Ground-state energy of soft matter in 6 dimensions with the harmonic contact repulsion max(0, 1 − r/1.9)²

Identical classical particles lie in 6 dimensions at mean density 1, with the pair energy v(r) = max(0, 1 − r/1.9)². They may coincide. Bound e₀, the infimum of the energy per particle e over all periodic configurations, with any cell and any number of particles in it.

Bounds are rounded outwards (lower ones down, upper ones up). Unless stated otherwise, gaps come from the printed bounds.

Poisson summation gives, for any smooth and rapidly falling radial h,
e = [ĥ(0) − h(0)]/2 + ½ Σ n (v − h)(r) + ½ Σ m ĥ(k),
where n is the mean number of partners at distance r, m ≥ 0 is the Bragg intensity at |k| > 0 (1 for each reciprocal vector of a lattice), and transforms use exp(−2πik·x). The first term is Cohn and Kumar's bound if h ≤ v and ĥ ≥ 0. Numerically v̂(0) = 8.683, and v̂ dips to −0.023 at k = 0.90, so h = v isn't allowed. The E₆* crystal has its first Bragg shell at 1.290, and putting that at the dip would take (1.290/0.90)⁶ = 8.7 particles per site.

The best trial crystal from a wider scan, and four of its rivals, with each pair on a site costing v(0) = 1. Both v and e use the unrounded r, and e covers all shells, with the tail bounded.
crystal | per site | first three r (n) on other sites | v(r) | e, at most
D₆ | 1 | 1.26 (60), 1.782 (252), 2.182 (544) | 0.113, 0.00387, 0 | 3.90
A₆* | 3 | 1.308 (42), 1.688 (126), 1.849 (210) | 0.0972, 0.0124, 0.000715 | 3.91
E₆ | 1 | 1.29 (72), 1.825 (270), 2.235 (720) | 0.103, 0.00156, 0 | 3.92
E₆ | 7 | 1.785 (504), 2.524 (1890), 3.091 (5040) | 0.00367, 0, 0 | 3.93
ℤ⁶ | 1 | 1 (12), 1.414 (60), 1.732 (160) | 0.224, 0.0654, 0.00781 | 3.94

A certificate of degree 3. With x = 0.5πr² and y = πk²/0.5, the transform takes x, x², x³ times e⁻ˣ to 3 − y, 12 − 8y + y², 60 − 60y + 15y² − y³ times 0.5^(−3) e⁻ʸ. So
h = (0.764 + 0.0541x + 0.0972x² − 0.024x³) e⁻ˣ has
ĥ = 0.5^(−3) (0.6527 + 0.6083y − 0.2628y² + 0.024y³) e⁻ʸ.
Interval arithmetic proves h ≤ v and ĥ ≥ 0. It's nearly tight at r = 0.6 (v = 0.4681, h = 0.4666), r = 1.85 (v = 0.0006925, h = 0.0006247) and k = 0.98 (ĥ = 0.00053). With ĥ(0) = 5.2216 it gives e₀ ≥ 2.2.

Higher degrees, verified in the same way, with the best of five widths. Gaps are relative to the correlation energy, 0.44, by which the upper bound undercuts the 4.34 of uncorrelated particles. The shells (uncertified) are the first with a weight over 0.001 in the relaxed optimum, the cheapest n, m ≥ 0 that obey Poisson's formula to that degree. No configuration need have them.
degree | x/πr² | r (n) | k (m) | lower bound | gap | seconds (for that width)
3 | 0.5 | 0.596 (8.49), 1.847 (701) | 0.984 (63.4) | 2.27 | 370% | 0.1
7 | 1 | 0.336 (7.53), 1.848 (662) | 0.934 (72.9), 1.434 (391) | 2.79 | 252% | 0.1
15 | 0.8 | 0.412 (8.42), 1.842 (615), 2.621 (2270) | 0.921 (63.6), 1.413 (269) | 2.87 | 234% | 0.2
27 | 1 | 0.417 (8.5), 1.841 (612), 2.589 (1793) | 0.919 (63), 1.411 (260) | 2.88 | 232% | 0.5
41 | 1.5 | 0.418 (8.51), 1.841 (612), 2.584 (1724) | 0.919 (62.9), 1.411 (259) | 2.88 | 232% | 0.5
So 2.88 ≤ e₀ ≤ 3.90.

The gap, from unrounded values, shell by shell in the best trial state:
shell | n or m | share of gap
r = 1.26 | 60 | 58.9%
r = 1.782 | 252 | 5.7%
r = 2.182 | 544 | 27.2%
k = 1.122 | 12 | 5.5%
k = 1.375 | 64 | 0.3%
k = 1.587 | 60 | 1.1%
Farther shells supply 1.3%.

The last h also proves e₀ ≥ 3.306ρ − 0.426 at every density ρ.